Ground-state bootstrap of two coupled Kerr oscillators

Bosonic modes a and b have, with no cut-off on the number of quanta,
  H = a†²a² − 2a†a + b†²b² − 2b†b + 0.25(a†b† + ab) + (a†b + b†a).
Bound its lowest eigenvalue E₀ on both sides.

Bounds, including derived ones, are rounded outwards (lower ones down, upper ones up). Widths and growth factors come from the printed numbers, and keep two significant digits.

Means are taken in a ground state, averaged over (a, b) → (−a, −b), (a, b) → (b, a) and complex conjugation, so they are real. The equations of motion are
  [a, H] = 2a†a² − 2a + 0.25b† + b
  [b, H] = 2b†b² + 0.25a† + a − 2b
Stationarity, ⟨[O, H]⟩ = 0, gives
  O = a²: 4⟨a†a³⟩ − 2⟨a²⟩ + 2⟨ab⟩ + 0.5⟨b†a⟩ = 0
  O = ab: 2⟨a†a²b⟩ + 2⟨b†ab²⟩ + ⟨a²⟩ + 0.25⟨a†a⟩ − 4⟨ab⟩ + ⟨b²⟩ + 0.25⟨b†b⟩ + 0.25 = 0
No operator lowers the ground energy, so ⟨O†[H, O]⟩ ≥ 0:
  O = a: −2⟨a†²a²⟩ + 2⟨a†a⟩ − 0.25⟨ab⟩ − ⟨b†a⟩ ≥ 0
  O = a†: 2⟨a†²a²⟩ + 2⟨a†a⟩ + 0.25⟨ab⟩ + ⟨b†a⟩ − 2 ≥ 0
  O = a†a: −0.25⟨ab⟩ − ⟨b†a⟩ ≥ 0
  O = a†b: 2⟨a†²b†a²b⟩ − 2⟨a†b†²ab²⟩ − 0.25⟨a†a²b⟩ − ⟨a†b†a²⟩ + 4⟨a†b†ab⟩ + 0.25⟨b†ab²⟩ + ⟨b†²ab⟩ − 2⟨b†²b²⟩ − 0.5⟨ab⟩ − ⟨b†a⟩ ≥ 0

For a short certificate, H equals −8.3 + Σ v†Gv, where the positive pivots of G's Gaussian elimination show that it is a sum of squares:
  v = (b†b, b†a, a†b, a†a, 1), G = [1, 0.204, −0.204, −0.147, −1.7301; 0.204, 0.147, 0, −0.204, 0.266; −0.204, 0, 0.147, 0.204, 0.2668; −0.147, −0.204, 0.204, 1, −1.7301; −1.7301, 0.266, 0.2668, −1.7301, 8.1296], pivots ≈ 1.0, 0.11, 0.089, 0.029, 0.15
    v†Gv = a†²a² + b†²b² − 2.3132a†a + 0.9408(a†b + b†a) − 2.3132b†b + 8.1296
  v = (b, a, b†, a†), G = [0.228, 0.0864, 0, 0.125; 0.0864, 0.228, 0.125, 0; 0, 0.125, 0.0852, −0.0272; 0.125, 0, −0.0272, 0.0852], pivots ≈ 0.23, 0.20, 0.0052, 0.0033
    v†Gv = 0.3132a†a + 0.25(a†b† + ab) + 0.0592(a†b + b†a) + 0.3132b†b + 0.1704
So E₀ ≥ −8.3.

By themselves, squares O†O with O above degree 2 add nothing, since their leading terms can't cancel. They count in the rows that impose both ⟨O†O⟩ ≥ 0 and ⟨O†[H, O]⟩ ≥ 0. The table has the least and greatest ⟨H⟩ that the constraints allow, for all O up to a degree, from exactly checked semidefinite duals. The width between them is relative to 1.79, the best upper bound's gain over the best coherent state, whose energy is about −5.281.

constraints | free moments | lower | upper | width | seconds
squares only | 15 | −7.22 | none | — | 0.03
both, degree 2 | 21 | −7.18 | −1.90 | 2.9 | 0.07
both, degree 3 | 44 | −7.110 | −6.38 | 0.41 | 0.2
both, degree 4 | 78 | −7.0690349 | −6.91 | 0.089 | 1
both, degree 5 | 125 | −7.06902804 | −7.068956 | 4.0×10⁻⁵ | 11

A trial state with 30 oscillator states a mode gives E₀ ≤ −7.06902803. With constraints left out at degree 4, each bound's distance from the opposite end of the best interval, [−7.06902804, −7.06902803], grows by the factor in brackets:

restriction | lower | upper
O above degree 2 only annihilates | −7.146 (×11000) | −2.25 (×30)
O above degree 2 has at most one creation operator | −7.089 (×2900) | −3.90 (×20)
no O above degree 2 mixes modes | −7.117 (×7000) | −4.66 (×15)
⟨O†[H, O]⟩ ≥ 0 only to degree 3, stationarity kept | −7.0690374 (×1.4) | −6.86 (×1.3)
⟨O†O⟩ only to degree 3 | −7.090 (×3100) | −6.84 (×1.4)

With ⟨H⟩ at most the trial state's energy, the constraints bound other means, beside uncertified values.

mean of | certified at degree 4 | an optimum with squares only
a†a | [2.01043, 2.01069] | 1.97
a†²a² | [2.58675, 2.58746] | 2.41
a†² + a² | [1.80320, 1.80358] | 2.00
a†b + b†a | [−3.61900, −3.61855] | −3.53
a†b† + ab | [−2.32911, −2.32863] | −2.57
a†b†ab | [3.74491, 3.74585] | 3.60

The best coherent state, rounded to a = −1.3 and b = 1.3, gives E₀ ≤ −5.272. On the Fock states |1, 1⟩, |1, 3⟩, |2, 2⟩, |3, 1⟩, |3, 3⟩,
  H = [−4, 0, 0.5, 0, 0; 0, −2, √6, 0, 0; 0.5, √6, −4, √6, 0.75; 0, 0, √6, −2, 0; 0, 0, 0.75, 0, 0],
and the vector (−0.18, −0.52, 1, −0.52, −0.11) gives E₀ ≤ −6.71. The ratio ⟨a†²a²⟩/⟨a†a⟩² is in [0.6398, 0.6402], so the number distribution is narrower than Poisson's. The covariance of a†a and b†b is negative, in [−0.2980, −0.2959].